Cluster expansion of a lattice gas on the two-leg ladder: how to share the energy among clusters

The infinite two-leg ladder consists of the integer points (x, y) with y = 0 or 1, with metric R² = x² + y². Each site has an occupation n = 0 or 1, and H = Σ V nᵢnⱼ + Σ W nᵢnⱼnₖ + Σ Y nᵢnⱼnₖnₗ − Σ μ nᵢ, counting each pair once, with couplings labelled by symmetry class. W acts on every image of the right triangle (0,0), (1,0), (0,1) (2 per site). Y acts on every image of the square (0,0), (1,0), (0,1), (1,1) (1/2 per site).

class | R² | example | pairs per site
1 | 1 | (0,0) to (1,0) | 1
1′ | 1 | (0,0) to (0,1) | 1/2
3 | 4 | (0,0) to (2,0) | 1

Bound the ground-state energy per site, E₀, for (V₁, V₁′, V₃, W, Y, μ) = (6, 1, 1, 1, 1, 11), (10, −4, 1, 1, 1, 8) and (3, −3, 1, −1, 1, 3).

With spatial averages θ = ⟨n⟩, P = ⟨nᵢnⱼ⟩, T = ⟨nᵢnⱼnₖ⟩ and U = ⟨nᵢnⱼnₖnₗ⟩, the energy per site is E = V₁P₁ + (1/2)V₁′P₁′ + V₃P₃ + 2WT + (1/2)YU − μθ. If a cluster's energy ε averages to E over its symmetry images, then E₀ ≥ min ε. Equal shares divide each coefficient by the number of such terms in the cluster. Optimized shares, from a linear program, move weight between terms that are congruent under the lattice's symmetries. Consistent marginals also allow differences of congruent products that are not in H, which average to zero too. Every bound is checked exactly on all states. The clusters need not be nested, and a site's letter also stands for its value.

sites | cluster | terms in θ, P₁, P₁′, P₃, T, U | states up to symmetry
6 | a (0,0), b (1,0), c (2,0), d (0,1), e (1,1), f (2,1) | 6, 4, 3, 2, 8, 2 | 24
8 | a (−1,0), b (0,0), c (1,0), d (2,0), e (−1,1), f (0,1), g (1,1), k (2,1) | 8, 6, 4, 4, 12, 3 | 76
10 | a (−1,0), b (0,0), c (1,0), d (2,0), e (3,0), f (−1,1), g (0,1), k (1,1), l (2,1), m (3,1) | 10, 8, 5, 6, 16, 4 | 288
12 | a (−2,0), b (−1,0), c (0,0), d (1,0), e (2,0), f (3,0), g (−2,1), k (−1,1), l (0,1), m (1,1), o (2,1), p (3,1) | 12, 10, 6, 8, 20, 5 | 1072

The 6-site cluster can be checked by hand. The table below lists its states up to symmetry, with their sums of the terms in θ, P₁, P₁′, P₃, T, U, and their energies.
For (6, 1, 1, 1, 1, 11), equal shares for (θ, P₁, P₁′, P₃, T, U) are (−11/6, 3/2, 1/6, 1/2, 1/4, 1/4), which gives ε₁ ≥ −6. Adding (1/2)(ad + cf) − be, which averages to 0, gives ε₁′ ≥ −5.
For (10, −4, 1, 1, 1, 8), equal shares are (−4/3, 5/2, −2/3, 1/2, 1/4, 1/4), which gives ε₂ ≥ −17/3. Adding (7/12)(ad + cf) − (7/6)be, which averages to 0, gives ε₂′ ≥ −9/2.
For (3, −3, 1, −1, 1, 3), equal shares are (−1/2, 3/4, −1/2, 1/2, −1/4, 1/4), which gives ε₃ ≥ −9/4. Adding −(1/24)(a + c + d + f) + (1/12)(b + e), which averages to 0, gives ε₃′ ≥ −13/6.

abcdef | sums of its terms | 12ε₁ | 12ε₁′ | 12ε₂ | 12ε₂′ | 4ε₃ | 24ε₃′
000000 | 0, 0, 0, 0, 0, 0 | 0 | 0 | 0 | 0 | 0 | 0
000001 | 1, 0, 0, 0, 0, 0 | −22 | −22 | −16 | −16 | −2 | −13
000010 | 1, 0, 0, 0, 0, 0 | −22 | −22 | −16 | −16 | −2 | −10
000011 | 2, 1, 0, 0, 0, 0 | −26 | −26 | −2 | −2 | −1 | −5
000101 | 2, 0, 0, 1, 0, 0 | −38 | −38 | −26 | −26 | −2 | −14
000111 | 3, 2, 0, 1, 0, 0 | −24 | −24 | 18 | 18 | 2 | 12
001001 | 2, 0, 1, 0, 0, 0 | −42 | −36 | −40 | −33 | −6 | −38
001010 | 2, 0, 0, 0, 0, 0 | −44 | −44 | −32 | −32 | −4 | −23
001011 | 3, 1, 1, 0, 1, 0 | −43 | −37 | −23 | −16 | −6 | −36
001100 | 2, 0, 0, 0, 0, 0 | −44 | −44 | −32 | −32 | −4 | −26
001101 | 3, 0, 1, 1, 0, 0 | −58 | −52 | −50 | −43 | −6 | −39
001110 | 3, 1, 0, 0, 0, 0 | −48 | −48 | −18 | −18 | −3 | −18
001111 | 4, 2, 1, 1, 1, 0 | −41 | −35 | −3 | 4 | −3 | −19
010010 | 2, 0, 1, 0, 0, 0 | −42 | −54 | −40 | −54 | −6 | −32
010011 | 3, 1, 1, 0, 1, 0 | −43 | −55 | −23 | −37 | −6 | −33
010101 | 3, 0, 0, 1, 0, 0 | −60 | −60 | −42 | −42 | −4 | −24
010111 | 4, 2, 1, 1, 2, 0 | −38 | −50 | 0 | −14 | −4 | −22
011011 | 4, 2, 2, 0, 4, 1 | −33 | −39 | −5 | −12 | −9 | −52
011101 | 4, 1, 1, 1, 1, 0 | −59 | −53 | −33 | −26 | −6 | −37
011110 | 4, 2, 1, 0, 2, 0 | −44 | −56 | −6 | −20 | −6 | −34
011111 | 5, 3, 2, 1, 5, 1 | −28 | −34 | 18 | 11 | −7 | −41
101101 | 4, 0, 2, 2, 0, 0 | −72 | −60 | −68 | −54 | −8 | −52
101111 | 5, 2, 2, 2, 2, 0 | −52 | −40 | −18 | −4 | −6 | −38
111111 | 6, 4, 3, 2, 8, 2 | −12 | −12 | 42 | 42 | −8 | −48

For (6, 1, 1, 1, 1, 11), take particles only where x + y ≡ 0 mod 2 (4-site cell). Its moments (θ, P₁, P₁′, P₃, T, U) are (1/2, 0, 0, 1/2, 0, 0), so E₀ ≤ −5. The table gives a lowest state of each cluster under equal shares, and its lower bounds. Gaps, in brackets, are relative to the ordering energy (a uniformly random configuration’s energy minus this one’s), −107/32 + 5 = 53/32. Consistent marginals gain nothing over optimized shares on these clusters.

sites | lowest state | equal | optimized
6 | 101101 | −6 (60%) | −5
8 | 10011001 | −21/4 (15%) | −5
10 | 1010110101 | −169/30 (38%) | −5
12 | 101011110101 | −79/15 (16%) | −5

So E₀ = −5. On 6 sites equal shares pick 101101, which, averaged over the cluster's symmetries, gives ⟨be⟩ = 0 but ⟨ad⟩ = 1, although these are congruent.

For (10, −4, 1, 1, 1, 8), take particles only where x ≡ 0 mod 2 (4-site cell). Its moments are (1/2, 0, 1/2, 1/2, 0, 0), so E₀ ≤ −9/2. Gaps, in brackets, are relative to the ordering energy, −47/32 + 9/2 = 97/32. Consistent marginals gain nothing over optimized shares on these clusters.

sites | lowest state | equal | optimized
6 | 101101 | −17/3 (38%) | −9/2
8 | 10011001 | −5 (16%) | −9/2
10 | 1010110101 | −16/3 (27%) | −9/2
12 | 100101100101 | −19/4 (8.2%) | −9/2

So E₀ = −9/2.

For (3, −3, 1, −1, 1, 3), take vacancies only where x ≡ 0 mod 3 (6-site cell). Its moments are (2/3, 1/3, 2/3, 1/3, 1/3, 1/3), so E₀ ≤ −13/6. Gaps, in brackets, are relative to the ordering energy, −35/32 + 13/6 = 103/96. Consistent marginals gain nothing over optimized shares on these clusters.

sites | lowest state | equal | optimized
6 | 011011 | −9/4 (7.8%) | −13/6
8 | 10111011 | −19/8 (19%) | −13/6
10 | 1101111011 | −151/60 (33%) | −13/6
12 | 110011110011 | −12/5 (22%) | −13/6

So E₀ = −13/6. On 6 sites equal shares pick 011011, which gives ⟨b⟩ = 1 but ⟨a⟩ = 1/2.

The linear programs for the two largest clusters took 0.1 s on 10 sites and 0.8 s on 12 sites.